Relaxation rate of a birth–death process with mate-limited reproduction

A count n = 0, 1, 2, … rises by one at rate b(n) = 12 + 0.25n²/(n + 6) (inflow + mate-limited reproduction) and falls by one at rate d(n) = 3n (decay). Bound the generator's gap Δ, with no cut-off on n.

Bounds are rounded outwards (lower ones down, upper ones up), and the constant B in Hardy's inequality is rounded up. Percentages come from the printed bounds.

For any observable f, the differences f(n+1) − f(n) decay under a tridiagonal matrix whose row n is −d(n), a(n) = b(n) + d(n+1), −b(n+1). Constants drop out, so its lowest level is Δ. A positive trial vector with successive ratios v(n) gives Chen's Barta-type bound Δ ≥ inf κ(n), κ = a(n) − d(n)/v(n−1) − b(n+1)v(n).
With v = 1, κ = (11n² + 143n + 498)/[4(n + 6)(n + 7)], and runs 83/28, 163/56, 2.875, 2.85, 2.83, 31/11, …. Its infimum is the limit n → ∞, so Δ ≥ 11/4.

From π(n+1)/π(n) = b(n)/d(n+1), the equilibrium π runs 0.017, 0.069, 0.138, 0.186, 0.190, 0.157, 0.110, 0.067, 0.036, 0.017, 0.0078, 0.0032, …, with median 4. Hardy's inequality gives Δ ≥ 1/(4B), where B is the largest product of a tail's probability and the resistance Σ1/(πb) between it and the median. From the unrounded π, the largest on each side are 0.224 × 1.04 for n ≤ 2 and 0.243 × 0.931 for n ≥ 6. So Δ ≥ 1/(4 × 0.233) ≥ 1.07.

To force κ ≥ x, take p(n) = b(n+1)v(n) from the pivots p(n) = a(n) − x − b(n)d(n)/p(n−1):
n | b | d | a | p at x = 2.83, rounded down | at 2.84, up
0 | 12 | 0 | 15 | 12.17 | 12.16
1 | 337/28 | 3 | 505/28 | 12.238 | 12.227
2 | 12.125 | 6 | 21.125 | 12.35 | 12.336
3 | 12.25 | 9 | 24.25 | 12.492 | 12.473
4 | 12.4 | 12 | 27.4 | 12.658 | 12.631
5 | 553/44 | 15 | 1345/44 | 12.844 | 12.803
6 | 12.75 | 18 | 33.75 | 13.051 | 12.985
7 | 673/52 | 21 | 1921/52 | 13.287 | 13.172
8 | 92/7 | 24 | 281/7 | 13.573 | 13.356
9 | 13.35 | 27 | 43.35 | 13.963 | 13.523
10 | 13.5625 | 30 | 46.5625 | 14.592 | 13.635
11 | 937/68 | 33 | 3385/68 | 15.787 | 13.59
12 | 14 | 36 | 53 | 18.244 | 13.074
13 | 1081/76 | 39 | 4273/76 | – | 10.955
14 | 14.45 | 42 | 59.45 | – | 1.2107
15 | 411/28 | 45 | 1755/28 | – | −485.74
As p(12) ≥ (5/4)b(13), continue with v = 5/4. Then κ(13 + j) − 2.83 ≥ (215j³ + 10073j² + 146632j + 627940)/[400(j + 19)(j + 20)] ≥ 0, so Δ ≥ 2.83. The pivot −485.74 shows that a finite block has a level at or below 2.84, so Δ ≤ 2.84.

The same two tests, with x optimized:
pivots kept | tail v | Δ ≥ | Δ ≤ | width over the best upper bound | seconds
3 | 1 | 2.749 | 7.69 | 174% | 0.1
5 | 51/50 | 2.777 | 4.89 | 74% | 0.1
8 | 51/50 | 2.821 | 3.30 | 17% | 0.1
11 | 51/50 | 2.8357 | 2.903 | 2.4% | 0.1
14 | 51/50 | 2.83771 | 2.8426 | 0.17% | 0.1
16 | 51/50 | 2.83783 | 2.83845 | 0.022% | 0.1
19 | 51/50 | 2.83784 | 2.83787 | 0.0011% | 0.1

So 2.83784 ≤ Δ ≤ 2.83787, a width of 0.0011% of the upper bound. Hardy reaches 38% of that bound, and v = 1 reaches 97%. The test function n has ⟨b⟩/Var n ≈ 12.5/4.39, about 1.00 times that bound (uncertified).